Delsarte–Yudin bounds for 43 pure states on ℂP² with the exponential repulsion exp(−6r)

N = 43 pure states of a system with 3 levels act as classical particles. Unit vectors x and y have the distance r = √(1 − |⟨x,y⟩|²). The energy E sums exp(−6r) over all 903 pairs, and E₀ is its minimum.

Bounds are rounded outwards (lower ones down, upper ones up). Gaps come from the printed bounds, and shares of the gap are rounded so that they add up.

Write exp(−6r) as f(t), with t = |⟨x,y⟩|². The zonal polynomials of ℂP² are P₁ = (3t − 1)/2, P₂ = (10t² − 8t + 1)/3, P₃ = (35t³ − 45t² + 15t − 1)/4, P₄ = (126t⁴ − 224t³ + 126t² − 24t + 1)/5, P₅ = (462t⁵ − 1050t⁴ + 840t³ − 280t² + 35t − 1)/6, … By the addition theorem, each structure factor S_k = 1 + (2/43) Σ_pairs P_k(t) is a sum of squares. For h = Σ c_k P_k,
E = 924.5 c₀ − 21.5 h(1) + Σ_pairs (f − h) + 21.5 Σ_(k≥1) c_k S_k,
so E₀ ≥ 924.5 c₀ − 21.5 h(1) if h ≤ f and c₁, c₂, … ≥ 0.

Where should h touch f? The uniform moments are ⟨t^j⟩ = 1/3, 1/6, 1/10, 1/15, 1/21, … If S₁ to S_m vanished, a particle's 42 partners would have Σ t^j = 43⟨t^j⟩ − 1 = 40/3, 37/6, 33/10, 28/15, 22/21, … up to j = m. Rule m, the Gauss or Radau quadrature for these sums, puts w partners at each root t of a polynomial. As f's derivatives are nonnegative, its Hermite interpolant there is an h ≤ f. Each has c_k ≥ 0, and proves E₀ ≥ 21.5 Σ w f. The last column is the rule's own 1 + Σ w P_(m+1)(t), which no real configuration can make negative. All entries are calculated from the unrounded t and w.
m | polynomial | t (w) | f(t) | lower bound | S_(m+1)
1 | 63t − 20 | 0.317 (42) | 0.007034 | 6.35 | −6.4
2 | t(80t − 37) | 0 (13.17), 0.463 (28.83) | 0.002479, 0.01229 | 8.32 | −3.9
3 | 340t² − 236t + 25 | 0.130 (23.87), 0.564 (18.13) | 0.003716, 0.01900 | 9.313 | −0.74
4 | t(125t² − 95t + 13) | 0 (3.86), 0.179 (21.96), 0.581 (16.18) | 0.002479, 0.004355, 0.02057 | 9.4195 | 2.1
At m = 5, 245t³ + 45t² − 135t + 17 has a root outside (0, 1). Rule 4 has S₆ = 2.5, S₇ = −1.2, S₈ = 1.6, S₉ = 1.1, S₁₀ = 1.3.

For an explicit h of degree 4, round the nodes to 0, 0.2, 0.2, 0.6, 0.6 (doubled where h is tangent). Calculated unrounded and shown to 7 decimals, f's divided differences are
order 0: 0.0024788, 0.0046702, 0.0046702, 0.0224889, 0.0224889
order 1: 0.010957, 0.0156642, 0.0445469, 0.1066742
order 2: 0.0235358, 0.0722068, 0.1553184
order 3: 0.0811182, 0.2077791
order 4: 0.2111015
h = 0.0024788 + 0.010957t + 0.0235358t(t − 0.2) + 0.0811182t(t − 0.2)² + 0.2111015t(t − 0.2)²(t − 0.6)
= 0.0024788 + 0.0044281t + 0.0501969t² − 0.1299833t³ + 0.2111015t⁴
= 0.0133961 + 0.0420662 P₁ + 0.0463475 P₂ + 0.0280352 P₃ + 0.008377 P₄.
Here f − h = t(t − 0.2)²(t − 0.6)² f⁽⁵⁾(ξ)/120 ≥ 0, h(1) = 0.138222 and E₀ ≥ 9.412.

Rule 4 violates S₇ ≥ 0. Linear programs go further, with h ≤ f proved in interval arithmetic.
degree | k > 4 held at S_k ≈ 0 | nearest shells t (w) with w ≥ 0.01, uncertified | lower bound | next S_k ≤ −0.002 (k ≤ 18) | seconds
7 | 7 | 0.05 (8.46), 0.209 (17.81), 0.584 (15.72) | 9.4301 | – | 0.04

The best of 1000 numerical descents has, numerically, 15 kinds of site, with t from 0.009 to 0.640. Its verified energy gives 9.4301 ≤ E₀ ≤ 9.4692. Random positions average 14.194, so the correlation energy (the amount that the upper bound saves) is 4.725. Relative to the correlation energy, the gap is 66% at degree 1, 24% at 2, 3.3% at 3, 1.1% at 4 and 0.83% at 7.

Of the remaining gap of 0.0391, Σ (f − h) supplies 63.3% (all shares are uncertified, and from unrounded values). Here the trial's pairs are assigned to the relaxed optimum's nearest shell in t:
r | partners, relaxed | partners, trial | share of gap
0.645 | 15.7 | 16.19 | 49.2%
0.889 | 17.8 | 15.21 | 11.7%
0.975 | 8.46 | 10.6 | 2.4%
The S_k supply 36.7%. Forbidding P_k at degree 7 adds the last column to the relative gap. A 0 means zero within the solvers' tolerance.
k | c_k | relaxed S_k | trial S_k | share of gap | loss
1 | 0.0413 | 0 | 4.1×10⁻⁷ | under 0.1% | 138%
2 | 0.0448 | 0 | 0.00016 | 0.4% | 57%
3 | 0.0263 | 0 | 0.0021 | 3.0% | 22%
4 | 0.00757 | 0 | 0.051 | 21.3% | 1.8%
5 | 0 | 2.3 | 2.5 | 0% | 0
6 | 0 | 1.8 | 1.2 | 0% | 0
7 | 0.000547 | 0 | 0.40 | 12.0% | 0.22%

No slack term can exceed the gap, so a ground state has every r ≥ 0.35 (by interval bounds on the last f − h; the trial's least is 0.600) and S₁ ≤ 0.0391/(21.5c₁) ≤ 0.045.